Bazley's bounds for two particles on a 3-sphere, with softened dipolar repulsion

Two spin-½ fermions on the surface of a 3-sphere in ℝ⁴ have H = −½(∇₁² + ∇₂²) + V, with V = 8/(1 + r³) along the chord r, for unit radius. E is the lowest level of symmetry ³P°, whose states are functions of r times z₁ − z₂.

Bounds are rounded outwards (lower ones down, upper ones up). Gaps come from the printed numbers.

Write the state as f(r) times the free state with orbital momenta 0 and 1. On f, H = 3/2 + K + V, and means ⟨…⟩ have the weight r⁴(4 − r²)^(1/2) on [0, 2]. Here Krᵏ = ¼k(k + 6) rᵏ − k(k + 3) rᵏ⁻², so Kr² = −10 + 4r² and Kr⁴ = −28r² + 10r⁴. ⟨Krᵏ⟩ = 0 and ⟨r⟩ = μ = (512/105)/π ≈ 1.552140 give ⟨r²⟩ = 5/2, ⟨r³⟩ = (8/3)μ, ⟨r⁴⟩ = 7, ⟨r⁵⟩ = (256/33)μ, ⟨r⁶⟩ = 21, ⟨r⁷⟩ = (10240/429)μ, ⟨r⁸⟩ = 66, ⟨r⁹⟩ = (32768/429)μ and ⟨r¹¹⟩ = (1835008/7293)μ.

K has eigenfunctions f₀ = 1, f₁ = 1 − (2/5)r² and f₂ = 1 − r² + (3/14)r⁴, at 0, 4 and 10, and ⟨f₁²⟩ = ⟨1 − (4/5)r² + (4/25)r⁴⟩ = 1 − 2 + 28/25 = 3/25 and ⟨f₂²⟩ = ⟨1 − 2r² + (10/7)r⁴ − (3/7)r⁶ + (9/196)r⁸⟩ = 1 − 5 + 10 − 9 + 297/98 = 3/98. If P projects on the first n, Schwarz's inequality gives Bazley's V ≥ P(PV⁻¹P)⁻¹P. K plus this smaller operator is an n × n matrix with all other levels untouched, so its levels are lower bounds. V⁻¹ = (1 + r³)/8 needs
⟨f₀|1 + r³|f₀⟩ = ⟨1 + r³⟩ = 1 + (8/3)μ
⟨f₀|1 + r³|f₁⟩ = ⟨1 − (2/5)r² + r³ − (2/5)r⁵⟩ = 1 − 1 + (8/3)μ − (512/165)μ = −(24/55)μ
⟨f₁|1 + r³|f₁⟩ = ⟨1 − (4/5)r² + r³ + (4/25)r⁴ − (4/5)r⁵ + (4/25)r⁷⟩ = 3/25 + (40/143)μ
⟨f₀|1 + r³|f₂⟩ = ⟨1 − r² + r³ + (3/14)r⁴ − r⁵ + (3/14)r⁷⟩ = (24/1001)μ
⟨f₁|1 + r³|f₂⟩ = ⟨1 − (7/5)r² + r³ + (43/70)r⁴ − (7/5)r⁵ − (3/35)r⁶ + (43/70)r⁷ − (3/35)r⁹⟩ = −(56/715)μ
⟨f₂|1 + r³|f₂⟩ = ⟨1 − 2r² + r³ + (10/7)r⁴ − 2r⁵ − (3/7)r⁶ + (10/7)r⁷ + (9/196)r⁸ − (3/7)r⁹ + (9/196)r¹¹⟩ = 3/98 + (168/2431)μ.
Normalized, V⁻¹ ≈ [[0.6424, −0.2444, 0.02659], [−0.2444, 0.5773, −0.2507], [0.02659, −0.2507, 0.5630]], which is inverted before rounding.
n = 1 gives the level 8/(1 + (8/3)μ) ≈ 1.557 < 4, so E − 3/2 ≥ 1.556.
For n = 2, inverting and adding K gives [[1.8556, 0.7856], [0.7856, 6.0650]], with lowest eigenvalue 3.9603 − √(2.1047² + 0.7856²) ≈ 1.714 < 10, so E − 3/2 ≥ 1.713.
For n = 3, inverting and adding K gives [[1.90488, 0.95145, 0.33375], [0.95145, 6.62298, 1.12315], [0.33375, 1.12315, 12.26062]], with lowest eigenvalue 1.719 < 18, so E − 3/2 ≥ 1.718.

Rayleigh–Ritz in the same functions gives upper bounds. Here are the bounds on E − 3/2, with gaps relative to V's shift of this level, about 1.72.
n | lower | upper | gap
1 | 1.556 | 1.912 | 21%
2 | 1.7137 | 1.7206 | 0.40%
4 | 1.719047 | 1.719087 | 0.0023%
8 | 1.71908080 | 1.71908098 | 1.0×10⁻⁵%
16 | 1.71908097140 | 1.71908097142 | 1.2×10⁻⁹%
Altogether 3.21908097140 ≤ E ≤ 3.21908097142.